7 repelling beads joined by 10 springs

Classical beads a to g move in three dimensions. Each of the springs ab, ad, ae, ag, bc, be, bg, cd, ce, cf has the energy r²/2, and each of the 21 pairs of beads adds 1/r³, r being their distance. Springs can cross. Enclose the lowest energy E₀.

Bounds are rounded outwards (lower ones down, upper ones up), the best c down, and energies in other dimensions up. Gaps come from the printed bounds.

For any w > 0, 1/r³ ≥ m(w) − wr²/2 with m = (5/2)(w/3)^(3/5), and equality at w = 3/r⁵. Giving each pair a weight w leaves Σ m(w) plus a quadratic form in the positions, with the matrix Ω = L − L(w), where L is the springs' graph Laplacian and L(w) that of the weights. So Ω ⪰ 0 proves E₀ ≥ Σ m(w).

Equal weights. The degrees are 4, 4, 4, 2, 3, 1, 2, and det(λ − L) = λ(λ⁶ − 20λ⁵ + 157λ⁴ − 612λ³ + 1232λ² − 1196λ + 427). Its lowest nonzero root, 0.8307, must cover the eigenvalue 7w of L(w), so w = 0.1186 (rounded down) and E₀ ≥ 7.55.

Paths. There are 10, 9, 2 pairs at graph distances D = 1, 2, 3. Try w = c/D⁵. By Cauchy–Schwarz a pair's r² is at most D times the sum of r² along a shortest path, so it loads each spring there by c/D⁴, shared equally among such paths. The eight heaviest loads, divided by c, are
cf: 1 + 3/16 + 2/81 = 1.2122
bc: 1 + (17/6)/16 + (4/3)/81 = 1.1935
ad cd: 1 + (7/3)/16 + (1/3)/81 = 1.1499
ce: 1 + (11/6)/16 + (1/3)/81 = 1.1187
bg: 1 + (3/2)/16 + 1/81 = 1.1061
ag: 1 + (3/2)/16 = 1.0938
ae: 1 + (4/3)/16 + (1/3)/81 = 1.0874
ab: 1 + (5/6)/16 + (1/3)/81 = 1.0562
Loads up to 1 keep Ω ⪰ 0, so c ≈ 0.825. The unrounded c gives m ≈ 1.1522, 0.1440, 0.0427 and E₀ ≥ 12.90. Testing Ω directly allows c = 0.8728, for 13.34.

Free weights. E is convex in the Gram matrix of the beads, so its minimum in 6 dimensions is easy to find, and its unrounded distances give the best w, here rounded down.
pairs | D | r | w | m
ab | 1 | 1.251 | 0.977 | 1.27528
ad | 1 | 1.326 | 0.731 | 1.07156
ae | 1 | 1.306 | 0.789 | 1.12179
ag | 1 | 1.285 | 0.855 | 1.17719
bc | 1 | 1.335 | 0.707 | 1.05031
be | 1 | 1.241 | 1.02 | 1.30866
bg | 1 | 1.284 | 0.858 | 1.17967
cd | 1 | 1.339 | 0.696 | 1.04048
ce | 1 | 1.298 | 0.812 | 1.14130
cf | 1 | 1.311 | 0.775 | 1.10981
ac | 2 | 1.730 | 0.193 | 0.48195
bd | 2 | 1.892 | 0.123 | 0.36780
bf | 2 | 2.465 | 0.0329 | 0.16672
cg | 2 | 2.464 | 0.033 | 0.16702
de | 2 | 1.827 | 0.147 | 0.40931
df | 2 | 2.355 | 0.0414 | 0.19137
dg | 2 | 2.382 | 0.0391 | 0.18492
ef | 2 | 2.422 | 0.036 | 0.17597
eg | 2 | 2.091 | 0.075 | 0.27334
af | 3 | 3.037 | 0.0116 | 0.08920
fg | 3 | 3.673 | 0.00448 | 0.05040
Ω has the diagonal 0.443, 0.282, 0.784, 0.223, 0.121, 0.099, 0.135, and exact elimination finds only the positive pivots 0.443, 0.281, 0.415, 0.003, 0.002, 0.0005. So E₀ ≥ 14.0340. Weights of 14 digits (<0.01 s) give 14.042180, and with the best of 150 descents in 3D,
14.042180 ≤ E₀ ≤ 14.042181.

Relative to the upper bound, the gap is 46% with equal weights, 8.1% with paths, 5.0% with the best c and under 0.0001% with free weights. The relaxed optimum spans 3 dimensions (numerically), with Σx² = 8.37, 2.24, 1.26 along its principal axes. The best energies found in 1D (22.6162) and in 2D (14.8102) obey the same bound.